Relaxation rate of a facilitated spin chain with a softened constraint

In equilibrium the sites of an infinite chain independently hold 0 or 1, with probabilities 1/5 and 4/5. Site i is redrawn at rate 1 if at least one of the sets {i − 2, i + 1}, {i + 1, i + 2} and {i − 2, i − 1, i + 2} holds only 1's, and at rate 1/20 otherwise. Bound the generator's gap Δ.

All bounds are rounded outwards (lower ones down, upper ones up). The percentage width comes from the printed bounds, as does the percentage after “at least”, which is rounded down.

Minus the generator is H = Σhᵢ, where hᵢ = g(1 − average over site i), and the rate g depends on the context, which is written with a dot for that site. Comparison with independent sites gives Δ ≥ 1/20.

On 2 free sites (in parentheses) between fixed ones, the nonzero blocks of H are
00(00,01,10,11)00 (and 2 more with this spectrum): [[8,−4,−4,0], [−1,5,0,−4], [−1,0,5,−4], [0,−1,−1,2]]/100, eigenvalues 0, 1/20 (×2), 1/10
00(00,01,10,11)10 (and 5 more with this spectrum): [[8,−4,−4,0], [−1,81,0,−80], [−1,0,5,−4], [0,−20,−1,21]]/100, characteristic polynomial x(20x − 1)(2000x² − 2200x + 181), eigenvalues 0, 1/20, 0.0896, 1.01
00(00,01,10,11)11 (and 3 more with this spectrum): [[84,−80,−4,0], [−20,100,0,−80], [−1,0,81,−80], [0,−20,−20,40]]/100, characteristic polynomial x(x − 1)(100x² − 205x + 86), eigenvalues 0, (41 − √305)/40, 1, (41 + √305)/40
11(00,01,10,11)01: [[8,−4,−4,0], [−1,81,0,−80], [−1,0,81,−80], [0,−20,−20,40]]/100, characteristic polynomial x(100x − 81)(100x² − 129x + 10), eigenvalues 0, 0.0828, 81/100, 1.21
11(00,01,10,11)10 (and 1 more with this spectrum): [[8,−4,−4,0], [−1,5,0,−4], [−1,0,5,−4], [0,−1,−1,2]]/5, eigenvalues 0, 1 (×2), 2

On 3 free sites, the slowest blocks of H are
00(000,001,010,011,100,101,110,111)00: [[12,−4,−4,0,−4,0,0,0], [−1,9,0,−4,0,−4,0,0], [−1,0,9,−4,0,0,−4,0], [0,−1,−1,82,0,0,0,−80], [−1,0,0,0,9,−4,−4,0], [0,−1,0,0,−1,6,0,−4], [0,0,−1,0,−1,0,6,−4], [0,0,0,−20,0,−1,−1,22]]/100, characteristic polynomial x(20x − 1)²(10x − 1)²(50000x³ − 62500x² + 12300x − 617), eigenvalues 0, 1/20 (×2), 0.0824, 1/10 (×2), 0.147, …
00(000,001,010,011,100,101,110,111)01: [[12,−4,−4,0,−4,0,0,0], [−1,9,0,−4,0,−4,0,0], [−1,0,9,−4,0,0,−4,0], [0,−1,−1,82,0,0,0,−80], [−1,0,0,0,9,−4,−4,0], [0,−1,0,0,−1,6,0,−4], [0,0,−1,0,−1,0,82,−80], [0,0,0,−20,0,−1,−20,41]]/100, eigenvalues 0, 1/20, 0.0774, 0.0895, 1/10, …

A short certificate, checked exactly, is M = 0.35{h₁,h₂} + 0.65{h₂,h₃} + {h₁,h₃} + ΣᵢΣ_P aᵢ(P) g(P) Pᵢ ≥ 0, where h = Σg(P) P, with one projector P for each context:
context | g | a₁, a₂, a₃ | g − Σa
00·00, 00·01 | 1/20 | 0, 0, −0.03 | 0.08
00·10 | 1/20 | −0.03, 0, 0 | 0.08
00·11 | 1 | 0.45, 0.25, 0.22 | 0.08
01·00 | 1/20 | −0.02, 0, −0.01 | 0.08
01·01 | 1/20 | −0.45, 0.4, 0.02 | 0.08
01·10 | 1/20 | −0.02, 0.01, −0.02 | 0.08
01·11 | 1 | 0.45, 0.15, 0.32 | 0.08
10·00, 11·00 | 1/20 | −0.05, 0, 0.02 | 0.08
10·01 | 1/20 | 0, −0.05, 0.02 | 0.08
10·10 | 1 | 0.35, 0.1, 0.47 | 0.08
10·11 | 1 | 0.2, 0.3, 0.42 | 0.08
11·01 | 1 | 0.6, −0.4, 0.72 | 0.08
11·10 | 1 | 0.25, 0.1, 0.57 | 0.08
11·11 | 1 | 0.12, 0.4, 0.4 | 0.08
The anticommutators have total weight 1 at each distance up to 2, as in H², and farther terms commute and have products ≥ 0. So the translates of M add up to at most H² − 0.08H, and Δ ≥ 0.08.

Upper bounds. A test function Σₓe^(ikx)uₓ gives Δ ≤ f/S, its Dirichlet form over its variance, per site. Below, [w] is 1 where the string w occurs and 0 elsewhere. For u = [000] at k = 0, f sums probability × rate × |change|² over one direction of each move that contributes: 00(1→0)00 4/3125 × 1/100 × 9; 00(1→0)01 16/3125 × 1/100 × 4; 00(1→0)10 16/3125 × 1/100 × 1; 00(1→0)11 64/3125 × 1/5 × 1; 10(1→0)00 16/3125 × 1/100 × 4; 10(1→0)01 64/3125 × 1/100 × 1; 1(1→0)00 16/625 × 1/100 × 1. S is the Fourier sum of the covariances at all distances, and both come from unrounded values. The best few distinct bounds from each length of string, with k the best multiple of π/2 or π/3 for each u:
u | mean | covariance at distance 0, 1, … | k | S | f | Δ ≤
[0] | 1/5 | 4/25 | 0 | 4/25 | 0.1403 | 0.877
[00] | 1/25 | 24/625, 4/625 | 0 | 32/625 | 668/15625 | 167/200
[10] | 4/25 | 84/625, −16/625 | π | 116/625 | 0.1662 | 0.896
[000] | 1/125 | 124/15625, 24/15625, 4/15625 | 0 | 36/3125 | 401/78125 | 401/900
[101] | 16/125 | 0.112, −256/15625, 64/15625 | π | 0.1526 | 0.1365 | 0.895
[0000] | 1/625 | 0.00160, 0.000317, 24/390625, 4/390625 | 0 | 928/390625 | 2192/1953125 | 137/290
[00000] | 1/3125 | 0.000320, 0.0000639, 0.0000127, 2.46×10⁻⁶, … | 0 | 0.0004788 | 0.0002437 | 0.509
[000000] | 1/15625 | 0.0000640, 0.0000128, 2.56×10⁻⁶, 5.08×10⁻⁷, … | 0 | 23424/244140625 | 0.0000525697024 | 263/480
Optimizing u on 2, 3, 7, 9 sites (2, 4, 64, 256 parameters, 0.5 s) gives Δ ≤ 0.773, 0.421, 0.311, 0.304 at k = 0.

Lower bounds. Let εₘ be the least nonzero level of m consecutive terms with the worst fixed boundary. Terms more than 2 apart commute, so their products are ≥ 0, and ‖h‖ ≤ 1. Squaring the block and adding its translates, as Knabe did, then gives Δ ≥ (mεₘ − 2²)/(m − 2), which no length below makes positive. More flexibly, a semidefinite program makes Σᵢⱼhᵢhⱼ/(m − |i − j|) − γΣhᵢ/m + Y⊗1 − 1⊗Y ≥ 0 on the block, where Y acts on the excited states of m − 1 terms, within each class of strings that they connect. Over all translates Y cancels and only distant products are missing, so H² ≥ γH and Δ ≥ γ.
m | largest matrix | εₘ ≥ | that boundary | unknowns in Y | γ | seconds
3 | 8 | 1/20 | 00…00 | 96 | 0.110 | 0.06
4 | 16 | 1/20 | 00…00 | 448 | 0.114 | 0.2
5 | 32 | 1/20 | 00…00 | 1920 | 0.192 | 3
6 | 64 | 1/20 | 00…00 | 7936 | 0.194 | 88
7 | 128 | 0.049999 | 00…00 | – | not run | 0.1
8 | 256 | 0.049999 | 00…00 | – | not run | 0.6

What mattered at m = 5. Each version of that inequality is limited by a worst block state (uncertified), whose products at distance 0, 1, … add up to about the best γ, in units of its energy. With Y = 0 it has ≈0, ≈0, ≈0, ≈0, 100% of its energy on successive terms (averaged over degenerate states), whereas Y forces equal shares.
version | % of its energy in the leading contexts | products by distance | γ
Y = 0 | 11·00: 64, 01·00: 16, 10·00: 16, 00·00: 4 | 0.0500, ≈0, ≈0, ≈0, ≈0 | 0.0499
no products beyond distance 2 | 01·10: 61, 01·00: 15, 00·10: 15, 00·00: 4, the rest: 5 | 0.089, −0.010, 0.034 | 0.113
full | 01·10: 55, 00·10: 16, 01·00: 16, 00·00: 6, the rest: 7 | 0.097, −0.015, 0.033, 0.002, 0.075 | 0.192

So 0.194 ≤ Δ ≤ 0.304, a width of 36% of the upper bound. The level ε₈ ≤ 0.050001, with ≈0, ≈0, ≈0, ≈0, ≈0, ≈0, ≈0, 100% of its energy on successive terms (averaged over its degenerate states), lies at least 74% below Δ: the ends put it inside the bulk gap.